How low can the energy of TiCl₄ go?

90 nonrelativistic electrons move in the continuum among 5 fixed point nuclei: one of charge 22 and four of charge 17. All Coulomb terms are included. E is the infimum of the ground-state energy, in hartrees, over all positions of the nuclei. Bound it by hand.

Final and intermediate bounds are rounded outwards (lower ones down, upper ones up) unless marked ≈, with the constant K rounded down. Gaps come from the printed bounds.

1. The united atom. Drop every repulsion, and give a nucleus of charge Z the share Z/90 of the kinetic energy. The Hamiltonian becomes an average of bare atoms of charge 90, whose shells fill as 2, 8, 18, 32, 30:
E ≥ −4050·(2 + 8/4 + 18/9 + 32/16 + 30/25) = −37260.

2. The nearest nucleus. The potential is linear in each nuclear charge, so at worst each is 0 or 22. By Baxter's inequality the whole potential energy is at least −Σ 45/dᵢ, where dᵢ is electron i's distance from the nearest nucleus. The kinetic energy at density ρ is at least K∫ρ^(5/3) (Lieb–Thirring), with K = 2.23 (Frank, Hundertmark, Jex and Nam), and Kρ^(5/3) − Wρ ≥ −cW₊^(5/2) with c = 0.4(0.6/K)^(3/2). Here c ≤ 0.0559. For W = 45/d − 45/0.3, ∫W₊^(5/2) ≤ 5·(5π²/4)·45^(5/2)·√0.3 ≤ 459000, so
E ≥ −0.0559·459000 − 90·45/0.3 ≥ −39159.

3. Teller's theorem. By Lieb and Oxford, Σ 1/rᵢⱼ averages at least the Hartree energy D less 1.68∫ρ^(4/3). Since 1.68ρ^(4/3) ≤ 0.17ρ^(5/3) + 0.84²ρ/0.17, that costs 0.84²·90/0.17 ≤ 373.6 and leaves K = 2.06, with c ≤ 0.0629. What remains is a Thomas–Fermi functional, in which atoms never bind, so each nucleus can be treated alone. The tangent to D at a cloud that screens Z/r to W = Z/(r(1 + ar)²) costs 0.4Z²a, and ∫W^(5/2) = (35π²/32)Z^(5/2)/√a.
Ti, with a = 2.5: 0.4·22²·2.5 + 0.0629·(35π²/32)·22^(5/2)/√2.5 ≤ 1459
Cl, with a = 2.3: 0.4·17²·2.3 + 0.0629·(35π²/32)·17^(5/2)/√2.3 ≤ 799.4
So E ≥ −1459 − 4·799.4 − 373.6 ≥ −5031.

4. Separate atoms as the trial state. For this bound, take the fillings 1s² 2p⁶ 2s² 3d¹⁰ 3s² and 1s² 2p⁶ 2s² 3d⁷, which needn't be the atom's own. Average over determinants and drop exchange. By Newton's theorem each pair repels by at most ⟨1/r⟩ of its later member, so each subshell sees a point charge Z* and can be hydrogenic. Within a nodeless one there is a further factor 1 − C(4n, 2n)/16ⁿ, at most 5/8 for 1s, 0.73 for 2p and 0.78 for 3d. Some combination of hydrogenic 1s, 2s and 3s is orthogonal to the 1s and 2s already chosen, and serves as 3s with energy at most −Z*²/18; likewise for 2s.
Ti 1s²: Z* = 22 − 5/16 = 21.6875, energy −2·21.6875²/2 ≤ −470.3
Ti 2p⁶: Z* = 22 − 2 − 2.5·0.73 = 18.175, energy −6·18.175²/8 ≤ −247.7
Ti 2s²: Z* = 22 − 8 − 0.5 = 13.5, energy −2·13.5²/8 ≤ −45.5
Ti 3d¹⁰: Z* = 22 − 10 − 4.5·0.78 = 8.49, energy −10·8.49²/18 ≤ −40.0
Ti 3s²: Z* = 22 − 20 − 0.5 = 1.5, energy −2·1.5²/18 = −0.25
Cl 1s²: Z* = 17 − 5/16 = 16.6875, energy −2·16.6875²/2 ≤ −278.4
Cl 2p⁶: Z* = 17 − 2 − 2.5·0.73 = 13.175, energy −6·13.175²/8 ≤ −130.1
Cl 2s²: Z* = 17 − 8 − 0.5 = 8.5, energy −2·8.5²/8 ≤ −18.0
Cl 3d⁷: Z* = 17 − 10 − 3·0.78 = 4.66, energy −7·4.66²/18 ≤ −8.4
Adding the atoms, E ≤ −803.75 − 4·434.9 ≤ −2543.

Result: −5031 ≤ E ≤ −2543. Relative to the trial state's total binding, 2543, the gaps are 1365% (united atom), 1440% (Baxter and Lieb–Thirring) and 97.8% (Teller). Step 1 isn't extensive: for 2 copies of TiCl₄ the united atom gives −16200·(2 + 8/4 + 18/9 + 32/16 + 50/25 + 70/36) = −193500, below step 2's −78318.